Sturmian bounds for H₆⁵⁺ as a piece of the simple cubic lattice

Nuclei 1–6, each of charge 1, are fixed at (0,0,0), (1,0,0), (1,0,1), (2,0,1), (2,1,1) and (3,1,1), in units of 2. An electron in ℝ³, at distances r₁, …, r₆ from them, has H = −½Δ − 1/r₁ − … − 1/r₆ in atomic units. We enclose its ground energy E.

Bounds are rounded outwards (lower ones down, upper ones up), and the ratios Mv/v up for E's lower bound and down for its upper one. Gaps and percentages of −E come from the printed bounds.

The point group C₂ makes the sites within {1,6}, {2,5} and {3,4} equivalent. The table gives the distances Rᵢⱼ, the potential of the other charges Zⱼ, and ⟨H⟩ (rounded up) in each nucleus's own 1s orbital. Distances, overlaps and matrices are shown rounded, but used unrounded.
site | to 1 | to 2 | to 3 | to 4 | to 5 | to 6 | Σ Zⱼ/Rᵢⱼ | 1s energy
1 | 0 | 2 | 2.83 | 4.47 | 4.90 | 6.63 | 1.43 | −1.89
2 | 2 | 0 | 2 | 2.83 | 3.46 | 4.90 | 1.85 | −2.28
3 | 2.83 | 2 | 0 | 2 | 2.83 | 4.47 | 1.93 | −2.36
Site 3 gives E ≤ −2.36, and merging all 6 units of charge gives E ≥ −18.

In the inner product of −½Δ + k²/2, k/rᵢ = Σₙ Pᵢₙ/n, where Pᵢₙ projects on the n² Sturmians of shell n about site i (hydrogen orbitals, all with exponent k). So H ≥ −k²/2 exactly when K = Σ ZᵢPᵢₙ/n is at most k (Birman–Schwinger). Past shell N, replacing 1/n by 1/(N+1) raises K and gives a lower bound on E, while replacing it by 0 gives an upper bound. As Σₙ Pᵢₙ = 1, either leaves a finite matrix.

For N = 1, K ≤ 3 + ½Σ ZᵢPᵢ₁, and that sum's nonzero eigenvalues are those of Mᵢⱼ = S(Rᵢⱼ)Zⱼ, with the overlap S(R) = (1+kR)e^(−kR). For a positive v, the top one lies between the least and greatest (Mv)ᵢ/vᵢ (Collatz–Wielandt). At k = 3.55, S(2) = 0.0067 and the rest are under 0.0005. With v = 1 the greatest ratio is 1.015. So K ≤ 3 + 1.015/2 ≤ 3.55, and E ≥ −6.30125.
For the upper bound, K ≥ Σ ZᵢPᵢ₁. At k = 1.47, S(2) = 0.208, S(2.83) = 0.081, S(3.46) = 0.037, S(4.47) = 0.011, S(4.90) = 0.0061 and S(6.63) = 0.00063. Here are M, with its columns summed over equivalent sites, and a v:
M | 1,6 | 2,5 | 3,4 | v | Mv/v
1 | 1.001 | 0.214 | 0.091 | 2 | 1.504
2 | 0.214 | 1.037 | 0.289 | 3 | 1.565
3 | 0.091 | 0.289 | 1.208 | 4 | 1.470
So K reaches 1.470 ≥ 1.47, and E ≤ −1.08045.

More shells, with k tuned, give these bounds in interval arithmetic. Only functions invariant under C₂ are needed, as the ground state is positive.
N | functions | tail 6/(N+1) | lower | upper | gap/(−E) | time
1 | 3 | 3 | −6.15 | −1.11 | 190% | 30 ms
2 | 15 | 2 | −3.70 | −1.61 | 79% | 30 ms
3 | 42 | 3/2 | −2.98 | −2.04 | 35% | 20 ms
4 | 90 | 6/5 | −2.78 | −2.33 | 17% | 40 ms
6 | 273 | 6/7 | −2.679 | −2.579 | 3.8% | 0.1 s
8 | 612 | 2/3 | −2.663 | −2.633 | 1.1% | 0.5 s
12 | 1950 | 6/13 | −2.6562 | −2.6483 | 0.30% | 6.2 s
From N = 8 to 12 the gap falls like N^−3.3. The upper bound passes site 3's −2.36 by N = 6. An uncertified Ritz calculation in 294 Gaussians gives −2.6533.

A cut only misprices the weight beyond it. Here, uncertified, are the N = 12 trial state's weights ⟨Pᵢₙ⟩ in percent, the Gaussians' ⟨1/rᵢ⟩ = −∂E/∂Zᵢ, and the same derivative of the N = 2 lower bound.
site | n=1 | 2 | 3 | 4 | 5 | 6 | 7 | n>7 | ⟨1/rᵢ⟩ | at N=2
1 | 1.0 | 4.0 | 12.3 | 21.9 | 23.1 | 17.0 | 10.0 | 10.7 | 0.317 | 0.912
2 | 12.0 | 19.2 | 26.6 | 23.8 | 11.0 | 3.6 | 1.3 | 2.5 | 0.557 | 1.13
3 | 25.2 | 30.5 | 25.1 | 12.4 | 4.0 | 1.1 | 0.4 | 1.3 | 0.748 | 1.30
So ⟨−½Δ⟩ ≈ −2.653 + 2×0.317 + 2×0.557 + 2×0.748 ≈ 0.59. Cutting only some sites from 8 shells to 2 drops the lower bound from −2.663 to −3.080 for {1,6} (16% of −E), −2.844 for {2,5} (6.8%) and −2.765 for {3,4} (3.9%).

Multiplying every length by t, at N = 8, with the nuclear repulsion U ≥ 5.209/t:
t | E | gap/(−E) | E + U at least
0.25 | [−7.0897, −7.0814] | 0.12% | 13.7
0.5 | [−4.469, −4.455] | 0.31% | 5.94
0.75 | [−3.317, −3.296] | 0.64% | 3.62
1 | [−2.663, −2.633] | 1.1% | 2.54
1.25 | [−2.243, −2.199] | 2.0% | 1.92
1.5 | [−1.953, −1.888] | 3.4% | 1.51
2 | [−1.60, −1.47] | 8.8% | 1.00
E rises with t (Lieb–Simon), so each row's lower bound holds out to the next, starting from −18 at t = 0. That keeps E + U above hydrogen's −0.5 for all t ≤ 2.